Casimir bounds for Fe₇V as a sulfide-bridged trigonal prism with both ends capped

Sites 1, 5, 6, 7 are Fe³⁺ (s = 5/2); sites 2, 3, 4 are Fe²⁺ (s = 2); site 8 is V³⁺ (s = 1). H = Σ J Sᵢ·Sⱼ over 15 bonds (model values, cm⁻¹):
J = 300 on 5–6, 5–7, 5–8, 6–7, 6–8, 7–8
J = 200 on 1–2, 1–3, 1–4
J = 100 on 2–3, 2–4, 2–5, 3–4, 3–6, 4–7
Bound E₀, the lowest of its 486,000 energies, by splitting H into solvable pieces.

Bounds, including those in the coupled state's steps, are rounded outwards (lower ones down, upper ones up). Gaps, the slack and its shares come from the printed numbers.

If H is a sum of pieces, E₀ is at least the sum of their lowest eigenvalues. S(A) sums the spins on the sites A, so S(A)² = Σ s(s+1) + 2Σ Sᵢ·Sⱼ. Two such spins of sizes a and b, coupled to c (written a ⊗ b → c), have S(A)·S(B) = [c(c+1) − a(a+1) − b(b+1)]/2. Images are under the 6 symmetries generated by (3 4)(6 7) and (2 3)(5 6).

Minimizing each bond, E₀ ≥ −3×200×2×(5/2 + 1) − 3×100×2×(2 + 1) − 3×100×2×(5/2 + 1) − 3×300×(5/2)×(5/2 + 1) − 3×300×1×(5/2 + 1) = −19125. That would need S₂·S(1,3,4,5) = −2×7 − 2×6 = −26, below its minimum −20.

A star is a site with some of its neighbours. A linear program shares the couplings among stars:
  50 S₂·S(1,3,4,5) ≥ −50×2×(9 + 1) = −1000; likewise S₃·S(1,2,4,6) and S₄·S(1,2,3,7)
  50 S₅·S(2,6,7,8) ≥ −50×(5/2)×(8 + 1) = −1125; likewise S₆·S(3,5,7,8) and S₇·S(4,5,6,8)
  150 S₁·S(2,3,4) ≥ −150×(5/2)×(6 + 1) = −2625
  100 S₅·S(6,7,8) ≥ −100×(5/2)×(6 + 1) = −1750; likewise S₆·S(5,7,8) and S₇·S(5,6,8)
  150 S₈·S(5,6,7) ≥ −150×1×(15/2 + 1) = −1275
Pairs in several pieces get their full J: 150 + 50 = 200 on 1–2; 2×50 = 100 on 2–3, 2–5; 2×100 + 2×50 = 300 on 5–6; 150 + 100 + 50 = 300 on 5–8 (and pairs equivalent by symmetry). So E₀ ≥ −3×1000 − 3×1125 − 2625 − 3×1750 − 1275 = −15525. No weights do better: ⟨Sᵢ·Sⱼ⟩ = −35/6 on 1–2, 1–3, 1–4; −55/12 on 2–3, 2–4, 3–4; −5 on 2–5, 3–6, 4–7; −22/3 on 5–6, 5–7, 6–7; −17/6 on 5–8, 6–8, 7–8 obeys all such inequalities at this energy. But it makes S(1,2,3,4)² = 26.75 + 2×(−3×35/6 − 3×55/12) = −35.75, below its minimum 0.75.

Adding triangles and tetrahedra:
  50 S(1,2,3,4)² ≥ 50×(1/2)×(3/2) = 37.5
  150 S(5,6,7,8)² ≥ 150×(1/2)×(3/2) = 112.5
  100 S₂·S(1,5) ≥ −100×2×(5 + 1) = −1200; likewise S₃·S(1,6) and S₄·S(1,7)
Pairs in several pieces get their full J: 2×100 = 200 on 1–2 (and pairs equivalent by symmetry). Subtract the squares' s(s+1) terms, 500×8.75 + 150×6 + 150×2 = 5575. So E₀ ≥ 37.5 + 112.5 − 3×1200 − 5575 = −9025. Bicliques such as S(1,2)·S(3,4) gain nothing.

S(A)², S(B)² and S(A)·S(B) commute, so mixed pieces are solvable too, bonded or not:
  (500/9) S₁·S(2…8) + (40/3) S(2…8)² is least at 5/2 ⊗ 9/2 → 2: (500/9)×(−55/4) + (40/3)×(99/4) = −3905/9
  (220/3) S₅·S(2,6,7,8) + (55/3) S(2,6,7,8)² is least at 5/2 ⊗ 5 → 5/2: (220/3)×(−15) + (55/3)×30 = −550 [3 images]
  −(260/9) S(5,8)·S(1,3,4) + (20/3) S(5,8)² + (170/9) S(1,3,4)² is least at 7/2 ⊗ 5/2 → 6: −(260/9)×(35/4) + (20/3)×(63/4) + (170/9)×(35/4) = 35/2 [3 images]
  (280/9) S₈·S(1,5,6,7) + (35/9) S(1,5,6,7)² is least at 1 ⊗ 4 → 3: (280/9)×(−5) + (35/9)×20 = −700/9
  −(310/9) S₅·S(1,3,4) + (155/9) S(1,3,4)² is least at 5/2 ⊗ 5/2 → 5: −(310/9)×(25/4) + (155/9)×(35/4) = −775/12 [3 images]
  (370/9) S(5,6,7,8)² ≥ (370/9)×(1/2)×(3/2) = 185/6
  −(50/9) S₈·S(2,3,4) + (5/9) S(2,3,4)² is least at 1 ⊗ 5 → 6: −(50/9)×5 + (5/9)×30 = −100/9
Pairs in several pieces get their full J: 500/9 + 2×340/9 + 2×310/9 = 200 on 1–2; 500/9 + 70/9 − 260/9 − 310/9 = 0 on 1–5; 500/9 + 280/9 − 3×260/9 = 0 on 1–8; 340/9 + 310/9 + 80/3 + 10/9 = 100 on 2–3; 220/3 + 80/3 = 100 on 2–5; 110/3 + 80/3 − 260/9 − 310/9 = 0 on 2–6; 110/3 + 80/3 − 50/9 − 2×260/9 = 0 on 2–8; 740/9 + 2×220/3 + 110/3 + 80/3 + 70/9 = 300 on 5–6; 740/9 + 220/3 + 2×110/3 + 280/9 + 80/3 + 40/3 = 300 on 5–8 (and pairs equivalent by symmetry). Subtract the squares' s(s+1) terms, (3755/9)×(35/4) + (940/3)×6 + (1165/9)×2 = 69475/12. So E₀ ≥ −3905/9 − 3×550 + 3×35/2 − 700/9 − 3×775/12 + 185/6 − 100/9 − 69475/12 = −72655/9.

Any state's mean energy bounds E₀ from above. A collinear state with 3, 4, 5, 8 down frustrates 1–2, 3–4, 5–8, 6–7 and gives −2×1875 − 2×1000 − 2×750 − 3×500 − 2×400 + 400 + 750 + 1000 + 1875 = −5525. In a coupled state Sᵢ acts as gᵢS(A) (projection theorem), with g = 1 at first. Joining A to B adds the energy K times the product S(A)·S(B), where K = Σ J gᵢgⱼ over the bonds between them:
  Align S(2,7) to 9/2: g = 4/9 for s = 2 and 5/9 for s = 5/2.
  Align S(4,5) to 9/2: g = 4/9 for s = 2 and 5/9 for s = 5/2.
  S₆ with S₈, 5/2 ⊗ 1 → 3/2: product (3.75 − 8.75 − 2)/2 = −3.5, K = 300, energy −1050; g scales by (8.75 − 3.5)/3.75 = 7/5 and −2/5.
  S₁ with S(6,8), 5/2 ⊗ 3/2 → 4: product (20 − 8.75 − 3.75)/2 = 3.75, K = 0, energy 0; g scales by (8.75 + 3.75)/20 = 5/8 and 3/8.
  S(1,6,8) with S₃, 4 ⊗ 2 → 2: product (6 − 20 − 6)/2 = −10, K = 200×(5/8) + 100×(21/40) = 177.5, energy −1775; g scales by (20 − 10)/6 = 5/3 and −2/3.
  S(1,3,6,8) with S(2,7), 2 ⊗ 9/2 → 9/2: product (24.75 − 6 − 24.75)/2 = −3, K = 200×(4/9)×(25/24) + 100×(−2/3)×(4/9) + 300×(5/9)×(7/8) + 300×(−1/4)×(5/9) = 9025/54, energy −9025/18; g scales by (6 − 3)/24.75 = 4/33 and 29/33.
  S(1,2,3,6,7,8) with S(4,5), 9/2 ⊗ 9/2 → 0: product (0 − 24.75 − 24.75)/2 = −24.75, K > 162.3830, energy < −4018.97.
So E₀ ≤ −1050 − 1775 − 9025/18 − 4018.97 < −7345.3, with S = 0.

method | certified E₀ | relative gap to −7678.6
15 bonds | ≥ −19125.0 | 149%
+ 74 stars | ≥ −15525.0 | 102%
+ 10 triangles and tetrahedra | ≥ −9025.0 | 18%
+ 9 bicliques | ≥ −9025.0 | 18%
13 pieces as above | ≥ −8072.8 | 5.1%
best mixed pieces found (0.4 s) | ≥ −8060.3 | 5.0%
SDP, ⟨O†O⟩ ≥ 0 for O linear in the spins (9 moments, <0.1 s) | ≥ −8719.3 | 14%
SDP, O quadratic (100 moments, 0.2 s) | ≥ −7841.5 | 2.1%
collinear | ≤ −5525.0 | 28%
coupled | ≤ −7345.3 | 4.3%
matrix-product state (70 multiplets kept, S = 0, 2 s) | ≤ −7678.6 | 0

Uncertified ⟨Sᵢ·Sⱼ⟩, averaged over images, in the matrix-product state (coupled state in brackets): −3.41 (−3.01) on 1–2, −0.66 (−0.84) on 2–3, −5.19 (−5.33) on 2–5, −3.47 (−3.21) on 5–6, −0.84 (−0.89) on 5–8. The last split's slack, −7678.6 + 8072.8 = 394.2, divides among its pieces by how far their means in that state (from unrounded correlations) exceed their minima:
piece | mean | minimum | share with images
−(260/9) S(5,8)·S(1,3,4) + (20/3) S(5,8)² + (170/9) S(1,3,4)² | 60 | 17.5 | 32%
(370/9) S(5,6,7,8)² | 98 | 185/6 | 17%
(500/9) S₁·S(2…8) + (40/3) S(2…8)² | −369 | −3905/9 | 16%
(220/3) S₅·S(2,6,7,8) + (55/3) S(2,6,7,8)² | −529.4 | −550 | 16%
−(310/9) S₅·S(1,3,4) + (155/9) S(1,3,4)² | −45 | −775/12 | 15%
(280/9) S₈·S(1,5,6,7) + (35/9) S(1,5,6,7)² | −66 | −700/9 | 3%
−(50/9) S₈·S(2,3,4) + (5/9) S(2,3,4)² | −7.9 | −100/9 | 1%